Comparing four minima of two electrons on charges 1/2, 1/3, 1/2, 1/2 and 1/2

Two electrons move in the continuum around fixed charges 1/2, 1/2, 1/2, 1/2 and 1/3. In atomic units Ĥ has their kinetic energy and all Coulomb energies, including C/R among the centres. E(R) is the lowest level of the symmetry named:
(a) X(1) and X(2) are the poles of a trigonal bipyramid with every edge R, and X(3), X(4) and X(5) go round its equator, with charges (1/2, 1/3, 1/2, 1/2, 1/2): ¹A₁ of C3v
(b) X(2), X(3), X(4) and X(5) go round a square, at a distance R from X(1) at its centre, with charges (1/3, 1/2, 1/2, 1/2, 1/2): ¹A₁g of D4h
(c) X(2), X(3), X(4) and X(5) form a regular tetrahedron, at a distance R from X(1) at its centre, with charges (1/2, 1/2, 1/2, 1/2, 1/3): ¹A₁ of C3v
(d) X(2), X(3), X(4) and X(5) form a regular tetrahedron, at a distance R from X(1) at its centre, with charges (1/3, 1/2, 1/2, 1/2, 1/2): ¹A₁ of Td
How do their minima over R compare?

Bounds are rounded outwards (lower ones down, upper ones up). Differences between minima and their percentages come from the printed bounds.

At sizes chosen from an uncertified scan of each curve, correlated Gaussians give upper bounds. Lower bounds come from Bazley's projection of the repulsion, or from Temple's inequality weighted by the inverse kinetic energy, with Bazley's bound on the next level of the same symmetry. Near each minimum:

curve | C | enclosures of E at sizes R
(a) | 3·(1/6)/1 + 6·(1/4)/1 + (1/6)/1.633 ≈ 2.102 | [−0.6129824, −0.6129636] at 2.012, [−0.6130184, −0.6129987] at 2.03, [−0.6129852, −0.6129651] at 2.053
(b) | 4·(1/6)/1 + 4·(1/4)/1.414 + 2·(1/4)/2 ≈ 1.624 | [−0.57804892, −0.57804665] at 1.634, [−0.57805235, −0.57805011] at 1.64, [−0.57804797, −0.57804595] at 1.6455
(c) | (1/6)/1 + 3·(1/4)/1 + 3·(1/6)/1.633 + 3·(1/4)/1.633 ≈ 1.682 | [−0.5936343, −0.5936216] at 1.68, [−0.5936548, −0.5936419] at 1.7, [−0.5936308, −0.5936191] at 1.71
(d) | 4·(1/6)/1 + 6·(1/4)/1.633 ≈ 1.585 | [−0.58569591, −0.58568803] at 1.563, [−0.58571220, −0.58570334] at 1.58, [−0.58569742, −0.58568787] at 1.587

Scaling lengths by R turns R²Ĥ into a kinetic energy plus R times a fixed potential, so R²E is concave and lies above its chords. The chords through those sizes bound the minimum, and chords through further ones, which are not listed, show that E is higher in the rest of the range given. Where that range is open at one end or both, bounds without the electrons' repulsion cover what remains.

curve | sizes solved | range | R at the minimum | minimum | above (a)
(a) | 10 | all R | 2.012 to 2.053 | [−0.613025, −0.6129987] | —
(b) | 12 | all R | 1.634 to 1.6455 | [−0.5780530, −0.57805011] | [0.0349457, 0.03497489] (±0.042%)
(c) | 11 | all R | 1.68 to 1.71 | [−0.593667, −0.5936419] | [0.0193317, 0.0193831] (±0.13%)
(d) | 11 | all R | 1.563 to 1.587 | [−0.5857223, −0.58570334] | [0.0272764, 0.02732166] (±0.083%)

The minima are ordered (a) < (c) < (d) < (b). At R = 2.03, (a) is at least 0.0193317 below each of the others anywhere in its range. Nothing is proved about other shapes.